Charge transfer with four strictly correlated electrons on 9 sites of a square lattice

A finite lattice model has four electrons, at most one per site. The sites are A (1,0), B (0,1), C (3,1), D (0,2), E (1,2), F (2,2), G (1,3), H (2,3), J (2,4):

    A
  B     C
  D E F
    G H
      J

The Coulomb pair energy 120/r is rounded to w = 120, 85, 60, 54, 42, 40, 38, 33, 29 at squared distances r² = 1, 2, 4, 5, 8, 9, 10, 13, 17. For 0 ≤ x ≤ 0.8 the mean occupations are ρ = A 0.1 + x, B 0.4, C 0.3, D 0.5, E 0.9 − x, F 0.8 − x, G 0.5, H 0.5, J x. A plan is a mixture of configurations (lists of occupied sites) with these means, and V(x) is the least mean repulsion of any plan.

The pair energies are
   B  C   D   E   F   G   H   J
A 85 54  54  60  54  40  38  29
B    40 120  85  54  54  42  33
C        38  54  85  42  54  38
D           120  60  85  54  42
E               120 120  85  54
F                    85 120  60
G                       120  85
H                           120

Lower bounds. For a potential u on the sites, let c be the least of repulsion minus summed u over the 126 configurations. Averaging over a plan gives V(x) ≥ c + Σ u_i ρ_i(x), a line of slope u_A + u_J − u_E − u_F. Each u below is optimal at the stated x, and a configuration that attains c is in brackets.
1. At x = 0, u = (0, 39, 17, 92, 193, 171, 154, 142, 39) has c = 378 − 417 = −39 (ADFG) and Σuρ = 525.2 − 325x, so V ≥ 486.2 − 325x.
2. At x = 0.8, u = (34, 50, 0, 59, 108, 60, 96, 98, 45) has c = 379 − 278 = 101 (ABGH) and Σuρ = 295.1 − 89x, so V ≥ 396.1 − 89x.
3. Lines 1 and 2 cross at x ≈ 0.38, where u = (6, 26, 0, 71, 143, 106, 123, 119, 44) has c = 411 − 339 = 72 (ADEH) and Σuρ = 381 − 199x, so V ≥ 453 − 199x.
4. Lines 1 and 3 cross at x ≈ 0.26, where u = (6, 49, 0, 94, 181, 146, 146, 144, 44) has c = 411 − 425 = −14 (ADEH) and Σuρ = 491.9 − 277x, so V ≥ 477.9 − 277x.
5. Lines 2 and 3 cross at x ≈ 0.52, where u = (31, 62, 0, 74, 127, 79, 115, 113, 57) has c = 379 − 321 = 58 (ABGH) and Σuρ = 356.4 − 118x, so V ≥ 414.4 − 118x.
6. Lines 1 and 4 cross at x ≈ 0.17, where u = (0, 39, 8, 85, 186, 155, 151, 139, 39) has c = 378 − 391 = −13 (ADFG) and Σuρ = 496.9 − 302x, so V ≥ 483.9 − 302x.
7. Lines 3 and 4 cross at x ≈ 0.32, where u = (6, 35, 0, 80, 167, 121, 132, 119, 44) has c = 411 − 372 = 39 (ADEH) and Σuρ = 427.2 − 238x, so V ≥ 466.2 − 238x.
8. Lines 3 and 5 cross at x ≈ 0.48, where u = (9, 48, 0, 90, 143, 87, 123, 100, 44) has c = 411 − 342 = 69 (ADEH) and Σuρ = 374.9 − 177x, so V ≥ 443.9 − 177x.
9. Lines 2 and 5 cross at x ≈ 0.63, where u = (31, 50, 0, 62, 111, 63, 99, 101, 45) has c = 379 − 281 = 98 (ABGH) and Σuρ = 304.4 − 98x, so V ≥ 402.4 − 98x.
10. Lines 4 and 6 cross at x = 0.24, where u = (0, 43, 4, 88, 185, 150, 150, 138, 38) has c = 378 − 388 = −10 (ADFG) and Σuρ = 492.9 − 297x, so V ≥ 482.9 − 297x.
11. Lines 3 and 7 cross at x ≈ 0.34, where u = (6, 26, 0, 71, 149, 112, 123, 119, 44) has c = 411 − 345 = 66 (ADEH) and Σuρ = 391.2 − 211x, so V ≥ 457.2 − 211x.
12. Lines 3 and 8 cross at x ≈ 0.41, where u = (6, 42, 0, 87, 143, 90, 123, 103, 44) has c = 411 − 339 = 72 (ADEH) and Σuρ = 374.6 − 183x, so V ≥ 446.6 − 183x.

Upper bounds. At both ends, and wherever the highest line changes, a plan attains it:
x = 0: 0.3 BEFG + 0.2 CDEH + 0.2 DEFH + 0.1 AEFG + 0.1 BEFH + 0.1 CDFG costs 0.3·518 + 0.2·405 + 0.2·559 + 0.1·479 + 0.1·506 + 0.1·395 = 486.2.
Lines 1 and 6, x = 2.3/23 = 0.1: 0.3 CDEH + 0.2 BEFG + 0.2 BEFH + 0.1 ADFG + 0.1 AEFG + 0.1 DFGJ costs 0.3·405 + 0.2·518 + 0.2·506 + 0.1·378 + 0.1·479 + 0.1·417 = 453.7.
Lines 6 and 10, x = 1/5 = 0.2: 0.3 CDEH + 0.2 ADFG + 0.1 AEGH + 0.1 BEFG + 0.1 BEFH + 0.1 BEFJ + 0.1 BFGJ costs 0.3·405 + 0.2·378 + 0.1·463 + 0.1·518 + 0.1·506 + 0.1·406 + 0.1·371 = 423.5.
Lines 10 and 4, x = 5/20 = 0.25: 0.25 ADFG + 0.25 CDEH + 0.15 BEFJ + 0.1 AEGH + 0.1 BFGJ + 0.05 BCEH + 0.05 BEFH + 0.05 BEGH costs 0.25·378 + 0.25·405 + 0.15·406 + 0.1·463 + 0.1·371 + 0.05·360 + 0.05·506 + 0.05·506 = 408.65.
Lines 4 and 7, x = 11.7/39 = 0.3: 0.2 ADFG + 0.2 BFGJ + 0.2 CDEH + 0.1 ADEH + 0.1 AEGH + 0.1 BCEH + 0.1 BEFJ costs 0.2·378 + 0.2·371 + 0.2·405 + 0.1·411 + 0.1·463 + 0.1·360 + 0.1·406 = 394.8.
Lines 7 and 11, x = 9/27 = 1/3: 4/15 BFGJ + 1/6 ADEH + 1/6 ADFG + 1/6 CDEH + 2/15 BCEH + 1/30 AEFJ + 1/30 AEGH + 1/30 AEGJ costs (4/15)·371 + (1/6)·411 + (1/6)·378 + (1/6)·405 + (2/15)·360 + (1/30)·377 + (1/30)·463 + (1/30)·388 = 5803/15.
Lines 11 and 3, x = 4.2/12 = 0.35: 0.25 BFGJ + 0.15 ADEH + 0.15 ADFG + 0.15 BCEH + 0.15 CDEH + 0.05 ADFJ + 0.05 AEGH + 0.05 AEGJ costs 0.25·371 + 0.15·411 + 0.15·378 + 0.15·360 + 0.15·405 + 0.05·299 + 0.05·463 + 0.05·388 = 383.35.
Lines 3 and 12, x = 6.4/16 = 0.4: 0.2 BCEH + 0.2 BFGJ + 0.1 ADEH + 0.1 ADFG + 0.1 ADFJ + 0.1 ADGH + 0.1 AEGJ + 0.1 CDEH costs 0.2·360 + 0.2·371 + 0.1·411 + 0.1·378 + 0.1·299 + 0.1·391 + 0.1·388 + 0.1·405 = 373.4.
Lines 12 and 8, x = 2.7/6 = 0.45: 0.25 BCEH + 0.2 ADGH + 0.15 ADFJ + 0.15 BFGJ + 0.1 AEGJ + 0.05 ADEH + 0.05 ADFG + 0.05 CDEJ costs 0.25·360 + 0.2·391 + 0.15·299 + 0.15·371 + 0.1·388 + 0.05·411 + 0.05·378 + 0.05·346 = 364.25.
Lines 8 and 5, x = 29.5/59 = 0.5: 0.3 ADGH + 0.2 ADFJ + 0.2 BCEH + 0.1 AEGJ + 0.1 BCEJ + 0.1 BFGJ costs 0.3·391 + 0.2·299 + 0.2·360 + 0.1·388 + 0.1·304 + 0.1·371 = 355.4.
Lines 5 and 9, x = 12/20 = 0.6: 0.3 ADGH + 0.2 ADFJ + 0.2 BCEJ + 0.1 ABGH + 0.1 AEHJ + 0.1 BCGJ costs 0.3·391 + 0.2·299 + 0.2·304 + 0.1·379 + 0.1·386 + 0.1·292 = 343.6.
Lines 9 and 2, x = 6.3/9 = 0.7: 0.2 ABGH + 0.2 ADGJ + 0.1 ACDH + 0.1 ADFJ + 0.1 ADHJ + 0.1 AEHJ + 0.1 BCEJ + 0.1 BCGJ costs 0.2·379 + 0.2·335 + 0.1·292 + 0.1·299 + 0.1·337 + 0.1·386 + 0.1·304 + 0.1·292 = 333.8.
x = 0.8: 0.3 ABGJ + 0.2 ACDH + 0.2 ADHJ + 0.1 ADGJ + 0.1 AEHJ + 0.1 BCGJ costs 0.3·326 + 0.2·292 + 0.2·337 + 0.1·335 + 0.1·386 + 0.1·292 = 324.9.
Mixing neighbouring plans attains it in between, so V is exact throughout. Its greatest sag below its end-to-end chord is 32.28, and relative to that the largest gap was 46% with 2 lines, 13% with 3, 10% with 4, 5.2% with 5, 4.3% with 6 or 7, 1.9% with 8 and 0.68% with 9 to 11.

At a kink two potentials are optimal, so their difference stops a combination of counts n from fluctuating:
x | slope | in every optimal plan
0.1 | −325 → −302 | 16n(F) + 9n(C) + 7n(DE) + 3n(GH) = 26, and also n(CF) = 1
0.2 | −302 → −297 | 5n(B) + 4n(D) + n(A) − 3n(C) − 4n(F) = 1, and also n(ABC) = 1
0.25 | −297 → −277 | n(CEFG) = 2
0.3 | −277 → −238 | 14n(ACJ) − 11n(FH) = 3
1/3 | −238 → −211 | n(ACHJ) − n(E) = 1
0.35 | −211 → −199 | n(EF) = 1
0.4 | −199 → −183 | n(BD) − n(FH) = 0
0.45 | −183 → −177 | 2n(B) + n(AD) − n(FH) = 1
0.5 | −177 → −118 | 38n(A) + 30n(B) + 29n(HJ) + 16n(C) + 8n(FG) = 75, and also n(AB) = 1
0.6 | −118 → −98 | 3n(AC) − n(EFG) = 2
0.7 | −98 → −89 | 2n(A) + n(BCJ) = 3
For any bias b between −177 and −118, V(x) − bx is least at x = 0.5.